The order of the low levels of HeH₄⁴⁺ (trigonal bipyramid, R = 2 bohr)

Two electrons move in the continuum around fixed nuclei: He and H(1) are the poles of a trigonal bipyramid with every edge R, and H(2), H(3) and H(4) go round its equator, where R = 2. In atomic units Ĥ = h₁ + h₂ + 1/r₁₂, with h = −∇²/2 − 2/r_He − 1/r_H(1) − 1/r_H(2) − 1/r_H(3) − 1/r_H(4). Energies omit the nuclear repulsion, 6·1/2 + 3·2/2 + 2/3.266 ≈ 6.612. The point group is C3v, with He at (0, 0, 1.36), H(1) at (0, 0, −1.91) and H(2) at (1.15, 0, −0.27) and the others placed by symmetry. Levels are numbered 1¹A₁, 2¹A₁, … in each sector. How much of their order can be proved?

Bounds are rounded outwards (lower ones down, upper ones up). Gaps come from the printed numbers.

The states of h below −0.93 are counted by the eigenvalues above 1 of its Birman–Schwinger kernel. Expanding that in 1925 Sturmians, with a bound on the rest, shows that eigenvalue number 27 is at most 0.977, so there are only 26: 9×a₁ + 8×e + a₂. Gaussian orbitals |i⟩ approximate those, and 3×a₁ + 2×e more allow for correlation. Bounds on their residuals prove h ≥ Σ eᵢ|i⟩⟨i| − 0.93(1 − P), where P projects on all 33. These are the main ones used below, with their radius about the centre of charge, their mean inverse distance from each kind of centre (which shows where they sit) and their e:

orbital | √⟨r²⟩ | ⟨1/r_He⟩ | ⟨1/r_H(1)⟩ | ⟨1/r_H(2)⟩ | e
1a₁ | 1.42 | 1.76 | 0.35 | 0.58 | −3.910
2a₁ | 1.50 | 0.82 | 0.65 | 0.74 | −3.131
1e | 1.68 | 0.54 | 0.45 | 0.75 | −2.548
3a₁ | 2.06 | 0.52 | 1.09 | 0.55 | −2.247
4a₁ | 2.6 | 0.54 | 0.33 | 0.44 | −1.798
2e | 2.3 | 0.59 | 0.39 | 0.49 | −1.754
3e | 2.4 | 0.40 | 0.40 | 0.50 | −1.610
5a₁ | 3.1 | 0.49 | 0.36 | 0.38 | −1.487

Without repulsion a configuration has its bare energy, the sum of its e. A state with an electron outside P is only known to lie above −3.910 − 0.93 = −4.840, a ceiling on every bound from these orbitals. Bazley's projection restores part of the repulsion: by Cauchy–Schwarz, 1/r₁₂ is at least the operator that is (Q r₁₂ Q)⁻¹ on a set Q of configurations and 0 elsewhere, so that replacement lowers every level. Here Q holds all 1089 products, and the true Ĥ in the same space gives upper bounds (50 s). Each gap is relative to the level's distance below the one-electron ion at −3.908.

level | leading configuration (uncertified) | its bare energy | lower | upper | gap
1¹A₁ | (1a₁)² 82% | −3.910 − 3.910 = −7.820 | −6.962 | −6.918 | 1.5%
1³A₁ | 1a₁ 2a₁ 98% | −3.910 − 3.131 = −7.041 | −6.561 | −6.551 | 0.38%
2¹A₁ | 1a₁ 2a₁ 73% | −3.910 − 3.131 = −7.041 | −6.312 | −6.245 | 2.9%
1³E | 1a₁ 1e 98% | −3.910 − 2.548 = −6.458 | −5.973 | −5.956 | 0.83%
1¹E | 1a₁ 1e 95% | −3.910 − 2.548 = −6.458 | −5.918 | −5.889 | 1.5%
2³A₁ | 1a₁ 3a₁ 96% | −3.910 − 2.247 = −6.157 | −5.748 | −5.730 | 0.99%
3¹A₁ | (2a₁)² 48% | −3.131 − 3.131 = −6.262 | −5.715 | −5.680 | 2.0%
4¹A₁ | (2a₁)² 45% | −3.131 − 3.131 = −6.262 | −5.609 | −5.553 | 3.4%
3³A₁ | 1a₁ 4a₁ 94% | −3.910 − 1.798 = −5.708 | −5.288 | −5.276 | 0.88%
5¹A₁ | 1a₁ 4a₁ 84% | −3.910 − 1.798 = −5.708 | −5.252 | −5.229 | 1.7%
2³E | 2a₁ 1e 55% | −3.131 − 2.548 = −5.679 | −5.230 | −5.215 | 1.1%
2¹E | 1a₁ 2e 68% | −3.910 − 1.754 = −5.664 | −5.188 | −5.159 | 2.3%
3³E | 1a₁ 2e 51% | −3.910 − 1.754 = −5.664 | −5.178 | −5.161 | 1.4%
4³E | 1a₁ 3e 95% | −3.910 − 1.610 = −5.520 | −5.134 | −5.120 | 1.2%
3¹E | 1a₁ 3e 92% | −3.910 − 1.610 = −5.520 | −5.133 | −5.118 | 1.2%
4¹E | 2a₁ 1e 66% | −3.131 − 2.548 = −5.679 | −5.073 | −5.036 | 3.3%
4³A₁ | 1a₁ 5a₁ 87% | −3.910 − 1.487 = −5.397 | −5.026 | −5.005 | 1.9%

The same calculation puts every other level at −5.002 or above, so exactly 5·1 + 4·2 + 4·3 + 4·6 = 49 states lie lower, counting each level's spin and spatial degeneracy. The proved order is 1¹A₁ < 1³A₁ < 2¹A₁ < 1³E < 1¹E < 2³A₁ < 3¹A₁ < 4¹A₁ < 3³A₁ < {5¹A₁, 2³E} < {2¹E, 3³E} < {4³E, 3¹E} < 4¹E < 4³A₁, with overlapping enclosures in braces. Repulsion puts 3¹E below 4¹E, although 1a₁ 3e starts 0.159 above 2a₁ 1e.

Separate Temple–Lehmann bounds with correlated Gaussians narrow 1¹A₁ to [−6.923361, −6.922872], 1³A₁ to [−6.552538, −6.552243], 2¹A₁ to [−6.2585, −6.2539], 1³E to [−5.959841, −5.958938], 3¹A₁ to [−5.703, −5.686] and 4¹A₁ to [−5.587, −5.563].

Where one configuration makes up at least half of both a triplet and a singlet of the same symmetry, the best of these enclosures test Hund's rule. The means are those of the pure configuration in each spin:

configuration | levels | ⟨r₁₂⟩ | ⟨1/r₁₂⟩ | singlet − triplet | lower level
1a₁ 2a₁ | 1³A₁, 2¹A₁ | 2.23, 1.79 | 0.506, 0.816 | [0.293743, 0.298638] | triplet
1a₁ 1e | 1³E, 1¹E | 2.19, 1.99 | 0.517, 0.624 | [0.040938, 0.070841] | triplet
1a₁ 4a₁ | 3³A₁, 5¹A₁ | 2.53, 2.46 | 0.462, 0.549 | [0.024, 0.059] | triplet
2a₁ 1e | 2³E, 4¹E | 2.26, 1.91 | 0.501, 0.690 | [0.142, 0.194] | triplet
1a₁ 2e | 3³E, 2¹E | 2.35, 2.26 | 0.511, 0.595 | [−0.027, 0.019] | undecided
1a₁ 3e | 4³E, 3¹E | 2.74, 2.73 | 0.418, 0.435 | [−0.013, 0.016] | undecided